Casimir bounds for Mn₆Fe₅ as an 11-site fragment of the honeycomb lattice

Sites 1, 2, 6, 8, 9 are Fe³⁺ (s = 5/2); sites 3, 4, 5, 7, 10, 11 are Mn³⁺ (s = 2). H = Σ J Sᵢ·Sⱼ over 11 bonds (model values, cm⁻¹):
J = 30 on 1–2, 2–6, 6–9, 8–9
J = 20 on 1–5, 3–4, 3–7, 5–8, 6–7, 7–10, 10–11
Bound E₀, the lowest of its 1.2×10⁸ energies, by splitting H into solvable pieces.

Bounds, including those in the coupled state's steps, are rounded outwards (lower ones down, upper ones up). Gaps, the slack and its shares come from the printed numbers.

If H is a sum of pieces, E₀ is at least the sum of their lowest eigenvalues. S(A) sums the spins on the sites A, so S(A)² = Σ s(s+1) + 2Σ Sᵢ·Sⱼ. Two such spins of sizes a and b, coupled to c (written a ⊗ b → c), have S(A)·S(B) = [c(c+1) − a(a+1) − b(b+1)]/2. Images are under the 4 symmetries generated by (1 8)(2 9) and (3 10)(4 11).

Minimizing each bond, E₀ ≥ −4×30×(5/2)×(5/2 + 1) − 3×20×2×(5/2 + 1) − 4×20×2×(2 + 1) = −1950. That would need S₆·S(2,7,9) = −2×8.75 − 7 = −24.5, below its minimum −20.

A star is a site with some of its neighbours. A linear program shares the couplings among stars:
  20 S₆·S(2,7,9) ≥ −20×(5/2)×(7 + 1) = −400
  20 S₁·S(2,5) ≥ −20×(5/2)×(9/2 + 1) = −275; likewise S₈·S(5,9)
  10 S₂·S(1,6) ≥ −10×(5/2)×(5 + 1) = −150; likewise S₉·S(6,8)
  20 S₃·S(4,7) ≥ −20×2×(4 + 1) = −200; likewise S₁₀·S(7,11)
Pairs in several pieces get their full J: 20 + 10 = 30 on 1–2, 2–6 (and pairs equivalent by symmetry). So E₀ ≥ −400 − 2×275 − 2×150 − 2×200 = −1650.

Any state's mean energy bounds E₀ from above. A collinear state with 2, 4, 5, 7, 9, 11 down satisfies every bond and gives −4×187.5 − 3×100 − 4×80 = −1370. In a coupled state Sᵢ acts as gᵢS(A) (projection theorem), with g = 1 at first. Joining A to B adds the energy K times the product S(A)·S(B), where K = Σ J gᵢgⱼ over the bonds between them:
  Align S(1,6) to 5: g = 1/2.
  Align S(4,7) to 4: g = 1/2.
  Align S(5,9) to 9/2: g = 4/9 for s = 2 and 5/9 for s = 5/2.
  S₃ with S(4,7), 2 ⊗ 4 → 2: product (6 − 6 − 20)/2 = −10, K = 2×20×(1/2) = 20, energy −200; g scales by (6 − 10)/6 = −2/3 and 5/3.
  S(3,4,7) with S₁₁, 2 ⊗ 2 → 4: product (20 − 6 − 6)/2 = 4, K = 0, energy 0; g scales by 1/2 and 1/2.
  S(3,4,7,11) with S₁₀, 4 ⊗ 2 → 2: product (6 − 20 − 6)/2 = −10, K = 20×(5/12) + 20×(1/2) = 55/3, energy −550/3; g scales by (20 − 10)/6 = 5/3 and −2/3.
  S(3,4,7,10,11) with S(5,9), 2 ⊗ 9/2 → 13/2: product (48.75 − 6 − 24.75)/2 = 9, K = 0, energy 0; g scales by (6 + 9)/48.75 = 4/13 and 9/13.
  S(3,4,5,7,9,10,11) with S₈, 13/2 ⊗ 5/2 → 4: product (20 − 48.75 − 8.75)/2 = −18.75, K = 20×(4/13) + 30×(5/13) = 230/13, energy −8625/26; g scales by (48.75 − 18.75)/20 = 3/2 and −1/2.
  S₂ with S(3,4,5,7…11), 5/2 ⊗ 4 → 13/2: product (48.75 − 8.75 − 20)/2 = 10, K = 0, energy 0; g scales by (8.75 + 10)/48.75 = 5/13 and 8/13.
  S(1,6) with S(2,3,4,5,7…11), 5 ⊗ 13/2 → 3/2: product (3.75 − 30 − 48.75)/2 = −37.5, K = 2×30×(5/13)×(1/2) + 20×(48/169)×(1/2) + 20×(100/507)×(1/2) + 30×(60/169)×(1/2) = 10990/507, energy < −812.86.
So E₀ ≤ −200 − 550/3 − 8625/26 − 812.86 < −1527.9, with S = 3/2.

method | certified E₀ | relative gap to −1588.1
11 bonds | ≥ −1950.0 | 23%
+ 15 stars | ≥ −1650.0 | 3.9%
+ mixtures of S(A)², S(B)², S(A)·S(B) on pairs, ≤ 6 connected sites, stars or bicliques (0.2 s) | ≥ −1650.0 | 3.9%
SDP, ⟨O†O⟩ ≥ 0 for O linear in the spins (27 moments, <0.1 s) | ≥ −1964.8 | 24%
SDP, O quadratic (571 moments, 0.3 s) | ≥ −1593.4 | 0.33%
collinear | ≤ −1370.0 | 14%
coupled | ≤ −1527.9 | 3.8%
matrix-product state (80 multiplets kept, S = 3/2, 1 s) | ≤ −1588.1 | 0

Uncertified ⟨Sᵢ·Sⱼ⟩, averaged over images, in the matrix-product state (coupled state in brackets): −7.51 (−7.21) on 1–2, −5.77 (−5.55) on 1–5, −7.01 (−6.93) on 2–6, −5.26 (−5.00) on 3–4, −4.37 (−4.58) on 3–7, −5.05 (−3.70) on 6–7. The last split's slack, −1588.1 + 1650 = 61.9, divides among its pieces by how far their means in that state (from unrounded correlations) exceed their minima:
piece | mean | minimum | share with images
20 S₆·S(2,7,9) | −381.2 | −400 | 30%
20 S₁·S(2,5) | −265.8 | −275 | 30%
20 S₃·S(4,7) | −192.5 | −200 | 24%
10 S₂·S(1,6) | −145.2 | −150 | 16%